Stark shift of 3,4-dimethylfuran at 20 kV/cm

Treat 3,4-dimethylfuran (SMILES Cc1cocc1C) as a rigid rotor with principal axes a, b and c, ignoring nuclear spin. Its calculated dipole (B3LYP/def2-SVPD) is 1.26 D along the a axis. With no angular momentum about the field, a state is a function of the field's direction n = (x, y, z) in the frame (a, b, c). In GHz, with its rounded rotational constants, a coupling of 0.5034 per D·kV/cm and L = −i n×∇ on the unit sphere,

H = 3.64 L_x² + 3.09 L_y² + 1.71 L_z² − 12.7x.

Bound its lowest eigenvalue E, and how well 20 kV/cm orients the dipole. All claims are about this model, not about experiment.

Bounds, including derived ones and any figure marked "at least", are rounded outwards (lower ones down, upper ones up). Gaps and percentages come from the printed bounds.

The field term alone gives E ≥ −12.7. To use the kinetic energy, take Barta's bound E ≥ min Hψ/ψ with ψ = exp(k·n). The linear part of this local energy is (4.8k_x − 12.7)x, when k_y = k_z = 0, and the rest is −3.64(n×k)_x² − 3.09(n×k)_y² − 1.71(n×k)_z². Cancelling the linear part, with k ≈ (2.65, 0, 0), proves E ≥ −21.7, worse than before. The better choice k = (1.2, 0, 0) has

Hψ/ψ ≈ −6.94x − 2.4624y² − 4.4496z².

Add 4.45(x² + y² + z² − 1), which is zero, and complete the squares:

4.45(x − 0.7798)² + 1.988y² + 0.0004z² − 7.1558.

Done in exact fractions, this gives E ≥ −7.156.

From above, k = (1.6, 0, 0) has |⟨n⟩| = coth 2|k| − 1/(2|k|) = 0.690829, with |k| = 1.60000, and energy (0.690829/1.60000)(2.4·1.6² − 12.7·1.6). Hence E ≤ −6.120.

For a convergent ladder, keep the spherical harmonics up to J, and within the rest replace the field term by its minimum, −12.7. That lowers H and leaves only shell J + 1 coupled; higher shells lie above 1.71(J + 2)(J + 3) − 12.7. At J = 0 the coupled levels solve E = −12.7²/[3(−7.90 − E)], the rest of shell 1 lies at −7.35 and −5.97, and the bound is the least of all these.

J | lower | Ritz (upper) | gap/|E| | time
0 | −13 | 0 | 211% | 6 ms
1 | −7.5 | −5.3 | 36% | 5 ms
2 | −6.206 | −6.113 | 1.5% | 5 ms
3 | −6.1700 | −6.1679 | 0.034% | 5 ms
4 | −6.169409 | −6.169386 | 0.00037% | 9 ms
5 | −6.1694046 | −6.1694044 | 3.2×10⁻⁶% | 10 ms

So the exponentials miss E by 16% from below and 0.80% from above, and the ladder passes them at J = 2 and J = 3. Second-order perturbation theory, −(12.7²/4.8)/3 = −11.20, is too low by at least 5.0. Harmonic libration about the field, with quanta 6.590 and 8.859, gives half their sum less 12.7, or −4.976, too high by at least 1.1.

E is concave in the field, and its slope against the relative field is −12.7⟨cos⟩, for the angle between dipole and field. At 19.8 and 20.2 kV/cm it is at least −6.08181 and −6.25721, against at most −6.1694 midway. So (−6.08181 + 6.1694)/0.01 ≤ 12.7⟨cos⟩ ≤ (−6.1694 + 6.25721)/0.01, and for 3,4-dimethylfuran ⟨cos⟩ lies in [0.6896, 0.6915]. The next eigenvalue of this H, 4.8 above E without a field, lies in [2.079169, 2.079173] by the last row's matrices, which is 8.24857 to 8.24858 above it.

Gaps and ratios use the printed bounds unless stated. Intermediate decimals and uncertified values are each rounded from full precision, but the libration estimate uses the printed ones. The comparisons with E use the table's best bounds, which are tighter than the worked exponentials'.